Closed-form bounds for an acyclic C₁₂H₁₄ hydrocarbon in the Hubbard model

The molecule is C₁₂H₁₄, with the SMILES C=CC(=C)C=CC=CC(=C)C=C. Its 12 carbons, numbered in that order, have one π orbital each, and the 11 bonds are 1–2–3–4, 5–6–7–8–9–10, 11–12, 3–5 and 9–11. The Hamiltonian is H = −t Σ hᵢⱼ + U Σ nᵢ↑nᵢ↓, where hᵢⱼ = Σσ (c†ᵢσ cⱼσ + h.c.) hops along a bond. Here t = 1 and U = 12, so energies are in units of t.

We bracket E₀, the lowest energy of this finite lattice model with 12 π electrons, from the bond graph and its spectrum. Working figures are rounded, while bounds come from interval arithmetic.

Bounds are rounded outwards (lower ones down, upper ones up), and working figures to the nearest. Gaps and percentages come from the printed bounds, and a percentage after “at least” is rounded down.

The graph is bipartite, with the six atoms 1, 3, 6, 8, 10 and 11 on one sublattice and six on the other, so by Lieb's theorem the ground state has spin 0. Its adjacency matrix A has no zero eigenvalues, and the eigenvalues are ±x, where y = x² solves y⁶ − 11y⁵ + 43y⁴ − 72y³ + 51y² − 14y + 1 = 0. So x = 2.0467, 1.8989, 1.3870, 0.8625, 0.6557 and 0.3280. Dropping the repulsion gives E₀ ≥ −2Σx ≥ −14.358.

At half filling the repulsion equals 6Σ(nᵢ − 1)². Shared equally among each atom's bonds, it leaves 11 dimers, whose lowest states are singlets at w/2 − √(w²/4 + 4), with w the mean of 12/degree over the two ends.

degrees | bonds | w | energy ≥
1 and 2 | 2 | 9 | −0.4245
1 and 3 | 2 | 8 | −0.4722
2 and 2 | 3 | 6 | −0.6056
2 and 3 | 4 | 5 | −0.7016

These add up to −6.4166. Give each atom all of its repulsion and half of each hop. Its d neighbours act as one orbital with hopping √d/2, so that star's lowest energy is 3 − √(9 + d). With four of degree 1, six of degree 2 and two of degree 3, E₀ ≥ −4×0.1623 − 6×0.3167 − 2×0.4642 = −3.4778.

Langer and Mattis's bound splits H − 36 by spin, into two copies of Tσ + 3Σsᵢ(nᵢσ − ½), where Tσ is one spin's hopping and sᵢ = 2nᵢ,−σ − 1 = ±1 is conserved. With s the diagonal matrix of those signs, each is at least −½tr√(A² + 9 − 3(As + sA)). Changing sign on one sublattice reverses only the last term, so by concavity it can be dropped:
E₀ ≥ 36 − tr√(A² + 9) ≈ 36 − 2(3.6317 + 3.5505 + 3.3051 + 3.1215 + 3.0708 + 3.0179) = −3.3950, and the certified bound is E₀ ≥ −3.395.

For upper bounds, let the two spins fill the negative levels of −A with opposite staggered potentials ±Δ. At Δ = 5.8, with ω = √(x² + Δ²), each eigenvalue ±x contributes −x²/ω to the hopping energy and Δ/ω to the total staggered moment.

x | eigenvalues | ω | x²/ω | Δ/ω
2.0467 | 2 | 6.151 | 0.681 | 0.943
1.8989 | 2 | 6.103 | 0.591 | 0.950
1.3870 | 2 | 5.964 | 0.323 | 0.973
0.8625 | 2 | 5.864 | 0.127 | 0.989
0.6557 | 2 | 5.837 | 0.074 | 0.994
0.3280 | 2 | 5.809 | 0.019 | 0.998

The hopping energy is −3.630, and the moment per atom is m = 0.9745. Each atom's double occupancy is (1 − mᵢ²)/4, and uneven moments only lower the total, so this spin-density wave's repulsion is at most 36(1 − m²) ≈ 1.813, and E₀ ≤ −1.816. A self-consistent unrestricted determinant reaches −1.819, with |n↑ − n↓| = 0.99 (1, 4, 10, 12), 0.97 (2, 5, 6, 7, 8, 11) and 0.96 (3, 9) on the atoms in brackets.

A product of singlets puts the two-electron ground state on 1–2, 3–4, 5–6, 7–8, 9–10 and 11–12 (6 − √40 = −0.3246 each). The other five bonds average to zero, so E₀ ≤ −1.947.

With the product of singlets, −3.395 ≤ E₀ ≤ −1.947, a gap of 74% of that state's binding energy from separate atoms. A Lanczos vector over 853,776 determinants reaches −2.546, so at least 41% of that gap is on the upper side. Redoing the closed-form constructions at other U, with Δ retuned (to 0, the free determinant, for U ≤ 1), gives:

U | E₀ ≥ | ≤ spin-density wave | ≤ product of singlets | gap to the best of these
0.5 | −12.973 | −12.857 | −10.593 | 0.90%
1 | −11.798 | −11.357 | −9.369 | 3.9%
2 | −9.929 | −8.451 | −7.416 | 17%
4 | −7.406 | −5.077 | −4.970 | 46%
8 | −4.726 | −2.693 | −2.832 | 67%
16 | −2.627 | −1.367 | −1.477 | 78%